Classical Heisenberg spins on the hexagonal lattice of chains, with J₁, J₂, J₃ and J₅

The infinite hexagonal lattice of chains consists of the integer points (x, y, z), with metric R² = 3x² + 3xy + 3y² + 2z². Each site has a classical unit vector S in three dimensions, and H = Σ J Sᵢ·Sⱼ, counting each pair once, with couplings labelled by symmetry class.

class | R² | example | pairs per site
1 | 2 | (0,0,0) to (0,0,1) | 1
2 | 3 | (0,0,0) to (1,0,0) | 3
3 | 5 | (0,0,0) to (1,0,1) | 6
5 | 9 | (0,0,0) to (1,1,0) | 3

Bound the ground-state energy per site, E₀, for (J₁, J₂, J₃, J₅) = (5, 4, 3, 4), (5, −2, −3, 2), (20, 2, 2, −3) and (−10, −9, 7, −2).

Upper bounds given as decimals are rounded up. Gaps come from the printed bounds.

The Luttinger–Tisza method relaxes |S| = 1 on every site to ⟨|S|²⟩ = 1 on average. The energy is then a quadratic form in Fourier modes, so E₀ ≥ min λ(k), where λ is Λ = ½ Σ J e^(ik·r), summed over the separations r. Here k·r = ux + vy + wz.
Λ = J₁ cos w + J₂(cos u + cos(u−v) + cos v) + 2J₃(cos u cos w + cos u cos v cos w + sin u sin v cos w + cos v cos w) + J₅(cos(2u−v) + cos(u+v) + cos(u−2v))

Symmetric points of the zone give:
k₁ = (0°, 0°, 0°): J₁ + 3J₂ + 6J₃ + 3J₅
k₂ = (180°, 0°, 0°): J₁ − J₂ − 2J₃ − J₅
k₃ = (0°, 0°, 180°): 3J₂ + 3J₅ − J₁ − 6J₃
k₄ = (120°, −120°, 0°): (2J₁ − 3J₂ − 6J₃ + 6J₅)/2
k₅ = (180°, 0°, 180°): 2J₃ − J₁ − J₂ − J₅
k₆ = (−120°, 120°, 180°): (6J₃ + 6J₅ − 2J₁ − 3J₂)/2

For (5, 4, 3, 4), in terms of each class's mean C = ⟨Sᵢ·Sⱼ⟩, the energy per site is E = 5C₁ + 12C₂ + 18C₃ + 12C₅ ≥ −47. A squared sum of the spins a, b, c, … of a cluster is never negative, and averaging it over the cluster's symmetry images constrains these means. Brackets give the classes of its pairs.
On the 6-site cluster a (0,0,0), b (1,0,0), c (0,1,0), d (0,0,1), e (1,0,1), f (0,1,1) [ad, be, cf in class 1; ab, ac, bc, de, df, ef in 2; ae, af, bd, bf, cd, ce in 3], ⟨|a + b + c + d + e + f|²⟩ = 6 + 6C₁ + 12C₂ + 12C₃, so L₁ = 1 + C₁ + 2C₂ + 2C₃ ≥ 0.
On the rectangle a (0,0,0), b (1,1,0), c (0,0,2), d (1,1,2) [ac, bd in a further class 4, with R² = 8; ab, cd in 5; ad, bc in a further class 9, with R² = 17], ⟨|a + 2b − c − 2d|²⟩ = 10 + 8C₅ − 10C₄ − 8C₉, so 5 + 4C₅ − 5C₄ − 4C₉ ≥ 0. On the rectangle a (0,0,0), b (1,1,0), c (0,0,2), d (1,1,2) [ac, bd in 4; ab, cd in 5; ad, bc in 9], ⟨|a − 2b − c + 2d|²⟩ = 10 − 8C₅ − 10C₄ + 8C₉, so 5 − 4C₅ − 5C₄ + 4C₉ ≥ 0. On a (0,0,−1), b (1,−1,0), c (−1,0,0), d (0,0,0), e (0,1,0), f (0,0,1) [ad, df in 1; bd, cd, de in 2; ab, ac, ae, bf, cf, ef in 3; af in 4; bc, be, ce in 5], ⟨|a + 2b + 2c + d + 2e + f|²⟩ = 15 + 4C₁ + 12C₂ + 24C₃ + 24C₅ + 2C₄ ≥ 0. Adding these three with weights 1, 1 and 5 cancels C₄ and C₉ and leaves 85 + 20C₁ + 60C₂ + 120C₃ + 120C₅ ≥ 0, or L₂ = 17 + 4C₁ + 12C₂ + 24C₃ + 24C₅ ≥ 0. So E + 23/2 = 3L₁ + (1/2)L₂ ≥ 0.
In floating point, λ = 47, −9, 1, 2, −7, 10 at the symmetric points. A numerical search suggests the line k = (q, 0, 180°). Along it, with t = cos q, λ = 8t² + 4t − 11, which is least at t = −1/4, where it is −23/2. The least found is −23/2, at k = (104.5°, 0°, 180°).
Coplanar spins at azimuth k·r on the site at r, with k = (104.5°, 0°, 180°), all at polar angle 90° (as whenever none is given), have C = (−1, 0.16641, −0.16641, −0.45846) and E ≤ −11.4999. So −23/2 ≤ E₀ ≤ −11.4999. Relative to the size of the upper bound, the gaps were 309% (bonds) and 0.00087% (squares, at the level of rounding). The lower bound used only ⟨|S|²⟩ = 1, so it holds for every mode. The uniform mode has eigenvalue 47, so at magnetization M, E ≥ −23/2 + (117/2)M², and a field h ≥ 117, which adds −hM, saturates the spins.

For (5, −2, −3, 2), E = 5C₁ − 6C₂ − 18C₃ + 6C₅ ≥ −35.
On (0,0,0), (0,1,0), (1,0,1) [ab in 2; ac, bc in 3], ⟨|a + b − 2c|²⟩ = 6 + 2C₂ − 8C₃, so L₃ = 3 + C₂ − 4C₃ ≥ 0.
On the rectangle a (0,0,0), b (1,0,0), c (0,0,1), d (1,0,1) [ac, bd in 1; ab, cd in 2; ad, bc in 3], ⟨|a − b + c − d|²⟩ = 4 + 4C₁ − 4C₂ − 4C₃, so L₄ = 1 + C₁ − C₂ − C₃ ≥ 0.
On a (1,−1,0), b (−1,0,0), c (0,0,0), d (0,1,0), e (0,0,1) [ce in 1; ac, bc, cd in 2; ae, be, de in 3; ab, ad, bd in 5], ⟨|c + 2e − a − b − d|²⟩ = 8 + 4C₁ − 6C₂ − 12C₃ + 6C₅, so L₅ = 4 + 2C₁ − 3C₂ − 6C₃ + 3C₅ ≥ 0. So E + 13 = (9/8)L₃ + (3/4)L₄ + (17/8)L₅ + (3/8)(1 − C₅) ≥ 0.
Here λ = −13, 11, 13, 23, −11, −5 at the symmetric points. The least found is −13, at k₁.
Collinear spins with k = (0°, 0°, 0°) have C = (1, 1, 1, 1) and E = −13. So E₀ = −13. The gaps were 169% (bonds) and 0 (squares).

For (20, 2, 2, −3), E = 20C₁ + 6C₂ + 12C₃ − 9C₅ ≥ −47. Better, E + 35 = 3L₁ + 17(1 + C₁) + 6(1 + C₃) + 9(1 − C₅) ≥ 0.
Here λ = 29, 17, −35, 2, −15, −26 at the symmetric points. The least found is −35, at k₃.
Collinear spins with k = (0°, 0°, 180°) have C = (−1, 1, −1, 1) and E = −35. So E₀ = −35. The gaps were 34% (bonds) and 0 (squares).

For (−10, −9, 7, −2), E = −10C₁ − 27C₂ + 42C₃ − 6C₅ ≥ −85.
On (0,0,0), (1,0,0), (0,0,1) [ac in 1; ab in 2; bc in 3], ⟨|2b + c − a|²⟩ = 6 − 2C₁ − 4C₂ + 4C₃, so L₆ = 3 − C₁ − 2C₂ + 2C₃ ≥ 0. So E + 65 = 10L₆ + 7(1 − C₂) + 22(1 + C₃) + 6(1 − C₅) ≥ 0.
Here λ = −1, −13, −65, −47/2, 35, 77/2 at the symmetric points. The least found is −65, at k₃.
Collinear spins with k = (0°, 0°, 180°) have C = (−1, 1, −1, 1) and E = −65. So E₀ = −65. The gaps were 31% (bonds) and 0 (squares).